The lowest energy per electron in the attractive Hubbard model on the honeycomb bilayer

Spin-½ electrons move on an infinite two-dimensional lattice with sites A, B, C and D in each cell. Each cell's bonds, with the far end's cell offset in brackets, are of two types:
  α: A–B, C–D, B–A(1,0), D–C(1,0), B–A(0,1), D–C(0,1)
  β (between the layers): A–C, B–D
Each site has four bonds.

  H = −Σ_bonds t T_ij + Σ_sites U d_i,

with T_ij = Σ_σ (c†_iσ c_jσ + h.c.), n_i = n_i↑ + n_i↓ and d_i = n_i↑ n_i↓. Here t = 1 and U = −1. What is the least x = x_c for which H + xN ≥ 0 at every electron number N? Then −x_c is the infimum of the energy per electron.

Bounds are rounded outwards (lower ones down, upper ones up), and Lanczos's values of Δ up. Percentages come from the printed bounds.

A lower bound on x_c. A pair of energy Δ shows that x_c ≥ −Δ/2. At wave vector k the one-electron levels solve ε⁴ − (8 + 4 cos k₁ + 4 cos k₂ + 4 cos(k₁ − k₂))ε² + 10 + 12 cos k₁ + 12 cos k₂ + 2 cos 2k₁ + 4 cos(k₁ + k₂) + 12 cos(k₁ − k₂) + 2 cos 2k₂ + 4 cos(2k₁ − k₂) + 4 cos(k₁ − 2k₂) + 2 cos(2k₁ − 2k₂) = 0. Apply c†_A↑ c†_A↓ + c†_B↑ c†_B↓ + c†_C↑ c†_C↓ + c†_D↑ c†_D↓, summed over the cells R with phase exp(ik·R) at k = (0, 0), to the empty lattice. Lanczos's recursion from this state has the diagonal elements −1, 0, 0, 0, 0 and squared couplings 16, 18, 50/3, 1336/75. Two vectors give Δ = −0.5 − √(0.25 + 16) ≤ −4.5311, and further ones −6.0943, −6.8354 and −7.2709.
A larger basis has every configuration, up to translation, that H reaches in a few steps from a pair within one site. With 116 of them, the lowest Δ is about −6.857 at k = (0, 0), −6.553 at (0, π/2), −5.969 at (0, π), −6.455 at (π/3, −π/3), −5.539 at (2π/3, −2π/3), −6.335 at (2π/3, 2π/3) and −6.011 at (π, π/2). At k = (0, 0) the proved bounds are:
steps | configurations | x_c is at least
1 | 20 | 2.2655
2 | 56 | 3.0620
3 | 116 | 3.4282
4 | 200 | 3.6631
6 | 440 | 3.8392
8 | 776 | 3.9070
One electron at k = (0, 0) has energy at most −4.0000, so x_c ≥ 4, which is better.

An upper bound. Spread the terms of one cell of H + xN over equivalent places in a cluster operator h, or in several (I, II, …). The whole is then a positive sum of symmetric copies of these, so if the empty state is lowest in each, it is an exact ground state. The table has the least x for which this was proved, with each type of term's total shared equally and with the shares optimized. In equal sharing, each of several clusters counts once for every symmetric copy that it has per cell. All sites are equivalent. Sites are named by position, so B10 is site B of cell (1,0).
row | sites | bonds | equal weights | optimized | excess over 4 | seconds
(a) | A00 C00; A00 B00 | 1β; 1α | 4.258 | 4.258 | 6.5% | <0.1
(b) | A00 B00 C00 | 1α 1β | 4.980 | 4.177 | 4.4% | <0.1
(c) | A00 B00 C00 D00 | 2α 2β | 4.138 | 4.138 | 3.5% | <0.1
(d) | A00 B00 D00 A01 | 2α 1β | 4.871 | 4.135 | 3.4% | <0.1
(e) | A00 B00 C00 D00 A01 | 3α 2β | 4.364 | 4.110 | 2.8% | 0.2
(f) | A00 B00 D00 A01 A10 | 3α 1β | 5.165 | 4.109 | 2.7% | 0.1
(g) | A00 B00 C00 D00 A01 C01 | 4α 3β | 4.287 | 4.093 | 2.3% | 0.2
(h) | A00 B00 C00 D00 A01 A10 | 4α 2β | 4.691 | 4.092 | 2.3% | 0.5
(i) | A00 B00 C00 D00 A01 C01 A10 | 5α 3β | 4.539 | 4.080 | 2.0% | 1
(j) | A00 B00 C00 D00 A01 C01 A10 C10 | 6α 4β | 4.557 | 4.071 | 1.8% | 4

Row (a), with sites numbered from 1 as listed, has bonds β 12 in I and α 12 in II. At x = 4.26, take
  h on I = −2 T_12 − (d_1 + d_2)/2 + 4.26(n_1 + n_2)/2.
  h on II = −6 T_12 − 3(d_1 + d_2)/2 + 12.78(n_1 + n_2)/2.
With 1, 2, … electrons the lowest levels are all positive: about 0.13, 0.002, 3.89, 7.52 on I; 0.39, 0.007, 11.67, 22.56 on II. So x_c ≤ 4.26. The table's 4.258 has a separate certificate, not shown, with less rounded coefficients.

Row (b) has bonds α 12, β 13. At x = 4.18, take
  h = −6 T_12 − 2 T_13 − 2.705 d_1 − 1.675 d_2 + 0.38 d_3 + 8.71 n_1 + 6.357 n_2 + 1.653 n_3.
The levels are all positive: about 0.18, 0.01, 2.47, 5.00, 17.83, 29.44. So x_c ≤ 4.18. The table's 4.177 has a separate certificate.

Row (c) has bonds α 12 34, β 13 24. At x = 4.14, take
  h = −6(T_12 + T_34)/2 − 2(T_13 + T_24)/2 − 4(d_1 + d_2 + d_3 + d_4)/4 + 16.56(n_1 + n_2 + n_3 + n_4)/4.
The levels are all positive: about 0.14, 0.004, 1.90, 3.52, 9.18, 14.56, 21.98, 29.12. So x_c ≤ 4.14. The table's 4.138 has a separate certificate.

Row (e) has bonds α 12 25 34, β 13 24. At x = 4.11, take
  h = −3.137 T_12 − 2.881 T_25 + 0.018 T_34 − 0.191 T_13 − 1.809 T_24 − 0.781 d_1 − 2.37 d_2 + 0.217 d_3 − 0.431 d_4 − 0.635 d_5 + 3.41 n_1 + 8.25 n_2 + 0.046 n_3 + 1.802 n_4 + 2.932 n_5.
The levels are all positive: about 0.0004, 0.0008, 0.10, 0.37, 2.32, 4.03, 6.96, 9.51, 19.82, 28.88. So x_c ≤ 4.11.

Row (j) is best, and equal weights reach only 4.138. Result: 4 ≤ x_c ≤ 4.071. So no larger complex can lie more than 0.071 per electron below the best of the trial states. The upper bound comes from row (j), by a separate certificate that is not shown.